Temple's inequality for a well between two plateaus

(a) A particle on the line has H = −d²/dx² + V with V = 20 tanh⁴x − (1/2) tanh x (ħ²/2m = 1). E₀ is its lowest energy. Enclose E₀ from the mean and variance of H in simple states, with a proved bound on the next level.
(b) As in (a), with V = 20 tanh⁴x − 9 tanh x.

Bounds are rounded outwards (lower ones down, upper ones up), and energy variances are rounded up. Gaps and percentages come from the rounded numbers as printed.

(a) Put t = tanh x ∈ (−1, 1), so that t′ = 1 − t² and V = 20t⁴ − t/2, which tends to 41/2 on the left and 39/2 on the right.

Let E₁ be the bottom of the rest of the spectrum. The Rosen–Morse potential V₀ = 374t²/25 has levels eₙ = 374/25 − (17/5 − n)² while 17/5 − n > 0, and a continuum from 374/25. Since
  V − V₀ + 10/3 = 20t⁴ − 374t²/25 − t/2 + 10/3 = 20(t² − 2/5)² + (15/32)(t − 8/15)² + 457t²/800 ≥ 0
min–max gives E₁ ≥ 46/5 − 10/3 = 88/15.

If E₁ ≥ ρ, then (H − E₀)(H − ρ) ≥ 0, so a state of mean energy η < ρ and variance σ² gives Temple's bounds η − σ²/(ρ − η) ≤ E₀ ≤ η. Take ρ = 88/15.

For ψ = φ = sech³x, (H − 3)ψ = (20t⁴ − 12t² − t/2)φ. Averaging over the normalized φ², (n + 6)⟨tⁿ⁺¹⟩ = n⟨tⁿ⁻¹⟩, so ⟨t⟩ = 0, ⟨t²⟩ = 1/7, ⟨t³⟩ = 0, ⟨t⁴⟩ = 1/21, ⟨t⁵⟩ = 0, ⟨t⁶⟩ = 5/231 and ⟨t⁸⟩ = 5/429. Then
  (ψ, (H − 3)ψ) = ⟨20t⁴ − 12t² − t/2⟩ = 20/21 − 12/7 = −16/21
  ‖(H − 3)ψ‖² = ⟨400t⁸ − 480t⁶ − 20t⁵ + 144t⁴ + 12t³ + t²/4⟩ = 2000/429 − 800/77 + 48/7 + 1/28 = 13997/12012
so η = 3 − 16/21 = 47/21 and σ² = 13997/12012 − (16/21)² < 0.585. Thus E₀ ≥ 47/21 − 0.585/(88/15 − 47/21) > 2.076.

So 2.076 ≤ E₀ ≤ 2.239, a gap of 7.2% of the zero-point energy (2.27). Numerically (uncertified) E₀ ≈ 2.2057. On the same scale the lower bound misses it by 5.7%, and the upper by 1.5%. With the numerical E₁ ≈ 7.273 for ρ, this state would give about 2.1219 (uncertified).

(b) Put t = tanh x ∈ (−1, 1), so that t′ = 1 − t² and V = 20t⁴ − 9t, which tends to 29 on the left and 11 on the right.

The Rosen–Morse potential V₀ = 20t² − 8t has levels eₙ = 20 − (4 − n)² − 16/(4 − n)² while 4 − n > 2, and a continuum from 12. Since
  V − V₀ + 6 = 20t⁴ − 20t² − t + 6 = 20(t² − 1/2)² + (1 − t) ≥ 0
min–max gives E₁ ≥ 83/9 − 6 = 29/9.

Take ρ = 29/9.

For ψ = φ = e^(3x/2) sech⁴x, (H − 7/4)ψ = (20t⁴ − 20t² + 3t)φ. Averaging over the normalized φ², (n + 8)⟨tⁿ⁺¹⟩ = n⟨tⁿ⁻¹⟩ + 3⟨tⁿ⟩, so ⟨t⟩ = 3/8, ⟨t²⟩ = 17/72, ⟨t³⟩ = 7/48, ⟨t⁴⟩ = 5/48, ⟨t⁵⟩ = 43/576, ⟨t⁶⟩ = 11/192 and ⟨t⁸⟩ = 41/1152. Then
  (ψ, (H − 7/4)ψ) = ⟨20t⁴ − 20t² + 3t⟩ = 25/12 − 85/18 + 9/8 = −109/72
  ‖(H − 7/4)ψ‖² = ⟨400t⁸ − 800t⁶ + 120t⁵ + 400t⁴ − 120t³ + 9t²⟩ = 1025/72 − 275/6 + 215/24 + 125/3 − 35/2 + 17/8 = 263/72
so η = 7/4 − 109/72 = 17/72 and σ² = 263/72 − (109/72)² = 7055/5184. Thus E₀ ≥ 17/72 − (7055/5184)/(29/9 − 17/72) = −85/387 > −0.22.

So −0.22 ≤ E₀ ≤ 0.24, a gap of 14% of the zero-point energy (3.40). Numerically (uncertified) E₀ ≈ 0.146. On the same scale the lower bound misses it by 11%, and the upper by 2.8%. With the numerical E₁ ≈ 5.933 for ρ, this state would give about −0.003 (uncertified).